Stretching zero-point energy of SCSe

Consider the 2 bonds of SCSe, leaving out all other motion: 1 is C–S (1.549 Å, a = 1.88 Å⁻¹); 2 is C–Se (1.701 Å, a = 1.8 Å⁻¹). With Δrᵢ a bond's extension and aᵢ its Morse parameter, let xᵢ = aᵢΔrᵢ ∈ ℝ, pᵢ = −i∂/∂xᵢ and yᵢ = 1 − exp(−xᵢ). Wilson's kinetic matrix and B3LYP/def2-TZVPP force constants, rounded and without couplings under 0.4%, give symmetric matrices g and f. In cm⁻¹, H = p·gp + y·fy, with

p·gp = 6.83p₁² + 5.24p₂² − 9.5p₁p₂,
y·fy = 57500y₁² + 47800y₂² + 8800y₁y₂.

Bound its lowest eigenvalue E. All claims are about this model, not about experiment.

Bounds, including any figure marked "at least" or "at most", are rounded outwards (lower ones down, upper ones up); within lower bounds, ε and d·η/2 are rounded up, and the bonds' energies down, while the full N is shrunk slightly. The percentages below come from the printed numbers.

Uncoupled, each bond would be a Morse oscillator with energy √(gᵢᵢfᵢᵢ) − gᵢᵢ/4, in all 624.970 + 499.162 = 1124.132. Since |2gᵢⱼpᵢpⱼ| ≤ ε(gᵢᵢpᵢ² + gⱼⱼpⱼ²) for ε = |gᵢⱼ|/√(gᵢᵢgⱼⱼ), and likewise for f, paying for the cross terms leaves the shares (0.206, 0.206) of the gᵢᵢ and (0.916, 0.916) of the fᵢᵢ. So E ≥ 271.87 + 217.13 = 489, and with one quantum in bond 2 the next level is at least 921.64.

Completing a square with any vector field F(x) gives p·gp ≥ div F − F·g⁻¹F. Take F = N(y − η) for a matrix N with diagonal d, so that div F = Σdᵢ(1 − yᵢ), and put η = f⁻¹d/2. What remains is a quadratic form, and

E ≥ tr N − d·η/2 whenever f − Nᵀg⁻¹N ⪰ 0.

For N = diag(313.4, 221) that matrix has the pivots 18600, 30.3, and E ≥ 534.4 − 0.64. The choice N = √(gf) makes the matrix vanish. Its trace is half the sum of the harmonic frequencies 520.1, 1461.2, which before their rounding is at least 990.64. It has d = (567.12, 423.53) and η = (0.00463, 0.00400), whose unrounded values give d·η/2 ≤ 2.16. A rounded version that passes the test exactly is N = [567.12, −198.86; −252.43, 423.52], which gives 988.48.

From above, take the product of exp(−bᵢ(1 − mᵢ)xᵢ + bᵢyᵢ), with b = (91.75, 95.51) and means ⟨y⟩ = m = (0.00508, 0.00477). Its energy is 560.78 (kinetic) + 560.80 (variances) + 2.78 (m·fm). Ritz's method multiplies it by polynomials in y. Each distance below is to the best opposite bound, 988.48 or 988.80, relative to the anharmonic correction 2.16.

method | bound | distance | time
N diagonal | ≥ 533.76 | 21100% | 20 ms
N full (4 entries) | ≥ 988.48 | 15% | 3 ms
degree 0 (1 function) | ≤ 1124.4 | 6290% | 10 ms
degree 2 (6 functions) | ≤ 1010.5 | 1020% | 10 ms
degree 4 (15 functions) | ≤ 993.1 | 214% | 10 ms
degree 6 (28 functions) | ≤ 989.8 | 61% | 10 ms
degree 8 (45 functions) | ≤ 989.01 | 25% | 10 ms
degree 12 (91 functions) | ≤ 988.81 | 15% | 10 ms
degree 16 (153 functions) | ≤ 988.80 | 15% | 20 ms

Temple's inequality cannot start, since 921.64 is 67.2 below the trial energy. So 988.48 ≤ E ≤ 988.80 for SCSe, and the uncoupled value is too high by at least 130.

Relative to the diagonal, bonds 1 and 2 are coupled by −0.794 in g and 0.084 in f, and their y's have correlation −0.520 in the Ritz state. Ignoring it costs at most 460 from below (N diagonal) and at most 140 from above (a product).

Gaps and ratios use the printed bounds unless stated. Intermediate decimals and uncertified values are each rounded from full precision. The final lower bound is that of the full N, kept to eight decimals.